Stretching zero-point energy of fluoro(dimethyl)silane

Consider the 7 bonds to hydrogen of fluoro(dimethyl)silane (SMILES C[SiH](C)F), leaving out all other motion: 1 is Si–H (1.491 Å, a = 1.47 Å⁻¹); 2 and 3 are C–H (1.102 Å, a = 1.93 Å⁻¹); 4 and 5 are C–H (1.102 Å, a = 1.92 Å⁻¹); 6 and 7 are C–H (1.103 Å, a = 1.93 Å⁻¹). With Δrᵢ a bond's extension and aᵢ its Morse parameter, let xᵢ = aᵢΔrᵢ ∈ ℝ, pᵢ = −i∂/∂xᵢ and yᵢ = 1 − exp(−xᵢ). Wilson's kinetic matrix and B3LYP/def2-SVP force constants, rounded and without couplings under 0.4%, give symmetric matrices g and f. In cm⁻¹, H = p·gp + y·fy, with

p·gp = 37.4p₁² + 67.5(p₂² + p₃² + p₆² + p₇²) + 66.8(p₄² + p₅²) − 3.2(p₂p₄ + p₂p₆ + p₃p₅ + p₃p₇ + p₄p₆ + p₅p₇),
y·fy = 33200y₁² + 35700(y₂² + y₃²) + 36200(y₄² + y₅²) + 35600(y₆² + y₇²).

Bound its lowest eigenvalue E. All claims are about this model, not about experiment.

Bounds, including any figure marked "at least", are rounded outwards (lower ones down, upper ones up); within lower bounds, ε and d·η/2 are rounded up, and the bonds' energies down. The percentages below come from the printed numbers.

Uncoupled, each bond would be a Morse oscillator with energy √(gᵢᵢfᵢᵢ) − gᵢᵢ/4, in all 1104.957 + 2·1535.462 + 2·1538.343 + 2·1533.286 = 10319.139. Since |2gᵢⱼpᵢpⱼ| ≤ ε(gᵢᵢpᵢ² + gⱼⱼpⱼ²) for ε = |gᵢⱼ|/√(gᵢᵢgⱼⱼ), and likewise for f, paying for the cross terms leaves the shares (1, 0.952, 0.952, 0.952, 0.952, 0.952, 0.952) of the gᵢᵢ and (1, 1, 1, 1, 1, 1, 1) of the fᵢᵢ. So E ≥ 1104.95 + 2·1498.55 + 2·1501.36 + 2·1496.43 = 10097.63, and with one quantum in bond 1 the next level is at least 12251.45.

Completing a square with any vector field F(x) gives p·gp ≥ div F − F·g⁻¹F. Take F = N(y − η) for a matrix N with diagonal d, so that div F = Σdᵢ(1 − yᵢ), and put η = f⁻¹d/2. What remains is a quadratic form, and

E ≥ tr N − d·η/2 whenever f − Nᵀg⁻¹N ⪰ 0.

For N = diag(1114.3, 1515, 1515, 1517.6, 1517.6, 1512.8, 1512.8) that matrix has the pivots 0.415, 1660, 1660, 1260, 1260, 0.284, 0.284, and E ≥ 10205.1 − 105.45. The choice N = √(gf) makes the matrix vanish. Its trace is half the sum of the harmonic frequencies 2228.6, 3030.1, 3030.1, 3138.8, 3138.8, 3144.8, 3144.8, which before their rounding is at least 10428.0562. It has d = (1114.31, 1552.11, 1552.11, 1554.82, 1554.82, 1549.94, 1549.94) and η = (0.0168, 0.0217, 0.0217, 0.0215, 0.0215, 0.0218, 0.0218), whose unrounded values give d·η/2 ≤ 110.2212.

From above, take the product of exp(−bᵢ(1 − mᵢ)xᵢ + bᵢyᵢ), with b = (29.79, 23, 23, 23.28, 23.28, 22.97, 22.97) and means ⟨y⟩ = m = (0.0168, 0.0217, 0.0217, 0.0215, 0.0215, 0.0218, 0.0218). Its energy is 5104.87 (kinetic) + 5103.98 (variances) + 110.30 (m·fm). Ritz's method multiplies it by polynomials in y. Each distance below is to the best opposite bound, 10317.844818 or 10317.844820, relative to the anharmonic correction 110.2212.

method | bound | distance | time
N diagonal | ≥ 10099.65 | 198% | 20 ms
N on bonds that meet (19 entries) | ≥ 10317.8350 | 0.0089% | 40 ms
N full (49 entries) | ≥ 10317.8350 | 0.0089% | 10 ms
degree 0 (1 function) | ≤ 10319.2 | 1.2% | 40 ms
degree 2 (36 functions) | ≤ 10317.865 | 0.018% | 50 ms
degree 4 (330 functions) | ≤ 10317.844849 | 2.8×10⁻⁵% | 60 ms
degree 6 (1716 functions) | ≤ 10317.844820 | 1.8×10⁻⁶% | 100 ms

Temple's inequality, with the variance 0.001890 at degree 6 and the next level's bound 12251.45, gives E ≥ 10317.844818. That beats the full N. So 10317.844818 ≤ E ≤ 10317.844820 for fluoro(dimethyl)silane, and the uncoupled value is too high by at least 1.2.

Forcing some entries of N to zero, and maximizing its trace again, shows what the 5 kinds of pair with the largest |NᵢⱼNⱼᵢ| are worth; the loss is the fall in the lower bound. Couplings are relative to the geometric mean of the diagonal, and the correlation of the y's is the Ritz state's.

pairs | bonds | in g | in f | correlation | loss
(2,4) (3,5) | C–H, C–H | −0.024 | 0 | −0.012 | 73
(4,6) (5,7) | C–H, C–H | −0.024 | 0 | −0.012 | 73
(2,6) (3,7) | C–H, C–H | −0.024 | 0 | −0.012 | 72
(4,7) (5,6) | C–H, C–H | 0 | 0 | 0.000 | <0.3
(2,3) | C–H, C–H | 0 | 0 | 0.000 | <0.3

For other masses, recalculate the full N, and the Ritz value at degree 6 with b and m adapted to the new g. A deuteron on bond 1 makes g₁₁ = 19.34 and 10009.347 ≤ E ≤ 10009.357. A deuteron on bond 2 makes g₂₂ = 36.37 and 9912.505 ≤ E ≤ 9912.517. A deuteron on bond 4 makes g₄₄ = 35.99 and 9911.659 ≤ E ≤ 9911.670. A deuteron on bond 6 makes g₆₆ = 36.37 and 9913.084 ≤ E ≤ 9913.096. In this model deuterium therefore prefers bond 4 (C–H), by at least 0.83 cm⁻¹.

Gaps and ratios use the printed bounds unless stated. Intermediate decimals and uncertified values are each rounded from full precision. The final lower bound is from Temple's inequality.